Two electrons in H₅³⁺, with neighbouring nuclei 0.4 bohr apart

Nuclei of charges 1, 1, 1, 1 and 1 are fixed at the two apices and then the waist of a triangular bipyramid with all edges 0.4 bohr. In atomic units and in the continuum, an electron has h = −∇²/2 − Σ Zₖ/rₖ. Bound the lowest level E of H = h₁ + h₂ + 1/r₁₂.

Final and intermediate bounds are rounded outwards (lower ones down, upper ones up). Gaps come from the printed bounds.

1. The united atom. Sharing the kinetic energy and the repulsion as 1/5, 1/5, 1/5, 1/5, 1/5 makes H an average of ions of charge 5. Their bare ground state has ⟨r₁₂⟩ = 7/16, so Bazley's projection gives E ≥ −25 + min(16/7, 75/8) = −159/7 ≥ −22.72.

2. The two lowest levels e₁ and e₂ of h. With K = (κ² − ∇²)/2, each 1/rₖ is K/κ on e^(−κrₖ) and at most K/(2κ) on its K-orthogonal complement (Coulomb Sturmians). In K's inner product their normalized overlap is S = (1 + κd)e^(−κd) at distance d. So h's nth level is at least −κ²/2 if Σ Zₖ + λₙ ≤ 2κ, where λₙ is the nth largest eigenvalue of SₖₗZₗ.
At κ = 4.01, S is at most 0.5237 (d = 0.4) and 0.2637 (d = 0.4√(8/3)), and λ₁ is at most the largest row sum with the weights 0.91, 0.91, 1, 1, 1:
nuclei 1 and 2: 1 + (3·0.5237 + 0.91·0.2637)/0.91 ≤ 2.991
nuclei 3, 4 and 5: 1 + 3.82·0.5237 ≤ 3.001
As 5 + 3.001 ≤ 2·4.01, e₁ ≥ −4.01²/2 ≥ −8.05.
At κ = 2.78, S, rounded up by less than 0.001, is 0.695 and 0.459, and by interlacing λ₂ is at most the largest absolute row sum after subtracting 0.694 from every S:
nuclei 1 and 2: 0.306 + 3·0.001 + 0.236 = 0.545
nuclei 3, 4 and 5: 0.306 + 4·0.001 = 0.31
As 5 + 0.545 ≤ 2·2.78, e₂ ≥ −3.87. Without repulsion, E ≥ −2·8.05 = −16.1.

3. Projecting on the unknown orbital. With Δ = e₂ − e₁, the dipole sum rule limits each coordinate's variance in h's ground state to 1/(2Δ), so ⟨r₁₂⟩ ≤ √(3/Δ) for two electrons in it. Bazley's bound 2e₁ + min(√(Δ/3), Δ) rises with both levels, so their lower bounds may stand in.
E ≥ −2·8.05 + min(√(4.18/3), 4.18) ≥ −14.92.

4. A trial state. Put both electrons in (1 + s)e^(−s) at the centre of charge, with s = 4.2r. Its kinetic energy is (3/14)·4.2², its self-repulsion is (5373/12544)·4.2, and its potential is 4.2·v(s), with v = 1/s − (1/s + 19/14 + 5s/7 + s²/7)e^(−2s).
Charge 3 at distance 0.4√(1/3): s ≤ 0.96995 and v ≥ 0.56887.
Charge 2 at distance 0.4√(2/3): s ≤ 1.3718 and v ≥ 0.51441.
So E ≤ (3/7)·4.2² − 8.4·(3·0.56887 + 2·0.51441) + (5373/12544)·4.2 ≤ −13.61.

Result: −14.92 ≤ E ≤ −13.61. Relative to the trial state's total binding, 13.61, the gaps are 66.9% (united atom), 18.3% (no repulsion) and 9.6% (sum rule). A Gaussian basis gives e₁ ≈ −7.79 and e₂ ≈ −3.22 (uncertified), with which step 3 would give −14.35. Every triplet lies above −8.05 − 3.87 = −11.92, so at least 1.69 above E.

Second case. Nuclei of charges 1, 1, 1, 1 and 1 are fixed at the two apices and then the waist of a triangular bipyramid with all edges 0.6 bohr.

1. The united atom. As in the last case.

2. The two lowest levels e₁ and e₂ of h.
At κ = 3.67, S is at most 0.3541 (d = 0.6) and 0.1261 (d = 0.6√(8/3)), and λ₁ is at most the largest row sum with the weights 0.88, 0.88, 1, 1, 1:
nuclei 1 and 2: 1 + (3·0.3541 + 0.88·0.1261)/0.88 ≤ 2.334
nuclei 3, 4 and 5: 1 + 3.76·0.3541 ≤ 2.332
As 5 + 2.334 ≤ 2·3.67, e₁ ≥ −3.67²/2 ≥ −6.74.
At κ = 2.89, S, rounded up by less than 0.001, is 0.483 and 0.226, and by interlacing λ₂ is at most the largest absolute row sum after subtracting 0.482 from every S:
nuclei 1 and 2: 0.518 + 3·0.001 + 0.257 = 0.778
nuclei 3, 4 and 5: 0.518 + 4·0.001 = 0.522
As 5 + 0.778 ≤ 2·2.89, e₂ ≥ −4.18. Without repulsion, E ≥ −2·6.74 = −13.48.

3. Projecting on the unknown orbital.
E ≥ −2·6.74 + min(√(2.56/3), 2.56) ≥ −12.56.

4. A trial state. Put both electrons in (1 + s)e^(−s) at the centre of charge, with s = 3.4r. Its kinetic energy is (3/14)·3.4², its self-repulsion is (5373/12544)·3.4, and its potential is 3.4·v(s), with v = 1/s − (1/s + 19/14 + 5s/7 + s²/7)e^(−2s).
Charge 3 at distance 0.6√(1/3): s ≤ 1.1778 and v ≥ 0.54123.
Charge 2 at distance 0.6√(2/3): s ≤ 1.6657 and v ≥ 0.47368.
So E ≤ (3/7)·3.4² − 6.8·(3·0.54123 + 2·0.47368) + (5373/12544)·3.4 ≤ −11.07.

Result: −12.56 ≤ E ≤ −11.07. Relative to the trial state's total binding, 11.07, the gaps are 105% (united atom), 21.8% (no repulsion) and 13.5% (sum rule). A Gaussian basis gives e₁ ≈ −6.37 and e₂ ≈ −3.16 (uncertified), with which step 3 would give −11.71. Every triplet lies above −6.74 − 4.18 = −10.92, so at least 0.15 above E.